A Peierls distortion of the infinite-U Hubbard model on the plaquette ladder at n = 3/8

Spin-½ electrons move on an infinite one-dimensional lattice with sites A, B, C, D, E, F, G and L in each cell, and the operators c are projected so that no site is doubly occupied. Each cell's bonds, with the far end's cell offset in brackets, are of three types:
  α (in plaquettes): A–B, C–D, E–F, G–L, with t = 1
  β (in plaquettes): A–C, B–D, E–G, F–L, with t = 1
  γ (between plaquettes): B–E, D–G, F–A(1), L–C(1), with t = 0.5
Each site has three bonds.

  H = −Σ_bonds t T_ij,

with T_ij = Σ_σ (c†_iσ c_jσ + h.c.) and n_i = n_i↑ + n_i↓. There are n = 3/8 electrons per site, or 3 per cell, and e is the ground-state energy per site. A static distortion multiplies t by 1 + u on A–C and F–L, and by 1 − u on B–D and E–G, at an elastic cost Ku² per site, with |u| ≤ 1. For which K does the minimum of Φ = e(u) + Ku² provably lie at u ≠ 0, and where?

Bounds on e, Φ and |u| are rounded outwards (lower ones down, upper ones up), and the limits on K down. Gaps come from the printed numbers.

Lower bounds come from Anderson's argument. In a symmetry-averaged state equivalent terms have equal means, so one cell of H − μ Σ n_i has the same mean as any cluster operator h with the same total coefficient for each type of term. That mean is at least the lowest level of h over all particle numbers, or the sum of these if several clusters share h. All sites are equivalent. At u ≠ 0 only the symmetries that keep the distortion count, so some types split. The coefficients are optimized on the sites A0 B0 C0 D0 E0 (I) and E0 F0 L0 A1 C1 (II), and then on A0 B0 C0 D0 E0 F0 G0 L0 A1 C1, there with T_ij and S_i·S_j allowed on further pairs (S_i the spin at i), in 6 s a point. Sites are named by position, so B1 is site B of cell 1. Upper bounds are from matrix-product states of bond dimension up to 56. The gap between the two is given relative to the energy 0.6612 that the undistorted trial state gains over uncorrelated sites, filled at random. These have energy 0.

At u = 0, with sites numbered from 1 as listed, the coefficients on five sites, at μ = −1.23, round to
  h on I = −2.77 T_12 − 1.16 T_34 − 1.14 T_13 − 2.71 T_24 − 1.84 T_25 + 1.85 n_1 + 3.48 n_2 + 1.38 n_3 + 1.84 n_4 + 0.91 n_5.
  h on II = −0.07 T_12 − 0.11 T_23 − 0.04 T_45 − 0.11 T_24 − 0.05 T_35 + 0.04 n_1 + 0.14 n_2 + 0.07 n_3 + 0.07 n_4 + 0.06 n_5.
With 0, 1, 2, … electrons the lowest levels are about 0.00, −2.184, −2.184, −0.80, 2.33, 9.46 on I; 0.00, −0.087, −0.084, −0.03, 0.10, 0.38 on II. The proved minima give e ≥ [−2.1841 − 0.0866 − 1.23 × 3]/8 ≥ −0.7451. A separate certificate, not shown, has less rounded coefficients, and its own minima over all particle numbers give −0.7448.

At u = 0.5, the coefficients on five sites, at μ = −1.1, round to
  h on I = −1.99 T_12 − 0.96 T_34 − 1.67 T_13 − T_24 − T_25 + 1.5 n_1 + 1.16 n_3 + 2.23 n_2 + 1.09 n_4 + 0.68 n_5.
  h on II = −1.05 T_12 − 1.3 T_23 − 0.03 T_45 − 0.94 T_24 − 0.06 T_35 + 1.07 n_2 + 0.37 n_3 + 0.24 n_4 + 0.06 n_5 + 0.4 n_1.
The levels are about 0.00, −1.505, −1.509, −0.58, 1.96, 6.66 on I; 0.00, −1.245, −1.246, −1.14, −0.52, 2.14 on II. The proved minima give e ≥ [−1.5092 − 1.2461 − 1.1 × 3]/8 ≥ −0.7570. Keeping more decimals of the minima gives −0.7569.

The table's other lower bounds, including all those on 10 sites, come from separate certificates that are not shown. Unless stated otherwise, what follows uses the better lower bound in each row.
u | lower bound, 5 sites | lower bound, 10 sites | upper bound | gap
0 | −0.7448 | −0.6764 | −0.6612 | 2.3%
0.1 | −0.7464 | −0.6840 | – | –
0.2 | −0.7478 | −0.6855 | −0.6636 | 3.3%
0.3 | −0.7500 | −0.6879 | −0.6664 | 3.3%
0.4 | −0.7531 | −0.6913 | −0.6702 | 3.2%
0.5 | −0.7569 | −0.6957 | −0.6749 | 3.1%
0.6 | −0.7615 | −0.7009 | −0.6806 | 3.1%
0.8 | −0.7723 | −0.7138 | −0.6943 | 2.9%
1 | −0.7854 | −0.7365 | – | –

The lattice distorts if some trial state has Φ below the lower bound at u = 0:
  u = 0.2: −0.6636 is too high
  u = 0.3: −0.6664 is too high
  u = 0.4: −0.6702 is too high
  u = 0.5: −0.6749 is too high
  u = 0.6: (−0.6764 + 0.6806)/0.6² proves it for K < 0.011
  u = 0.8: (−0.6764 + 0.6943)/0.8² proves it for K < 0.027
So u ≠ 0 for every K < 0.027. The bound from five sites would prove nothing. If the trial energy at u = 0 were exact, the limit would be 0.060.

A symmetry reverses u, and e is concave in u since H is linear in it. So between grid points e lies above the chords of the lower bounds. At K = 0.022 the best trial state has Φ ≤ −0.6943 + 0.022 × 0.8² ≤ −0.6802.
range of u | slope of the chord | Φ is at least | verdict
0 to 0.1 | −0.076 | −0.6838 | possible
0.1 to 0.2 | −0.015 | −0.6847 | possible
0.2 to 0.3 | −0.024 | −0.6860 | possible
0.3 to 0.4 | −0.034 | −0.6878 | possible
0.4 to 0.5 | −0.044 | −0.6902 | possible
0.5 to 0.6 | −0.052 | −0.6930 | possible
0.6 to 0.8 | −0.0645 | −0.6998 | possible
0.8 to 1 | −0.1135 | −0.7145 | possible
Solving for the crossings, and rounding outwards, leaves 0.05 ≤ |u| ≤ 1.

At K = 0.015, u = 0.8 gives Φ ≤ −0.6847, which leaves 0.17 ≤ |u| ≤ 1. At K = 0.04, u = 0.8 gives Φ ≤ −0.6687, which leaves every u. At K = 0.1, u = 0 gives Φ ≤ −0.6612, which leaves |u| ≤ 0.67.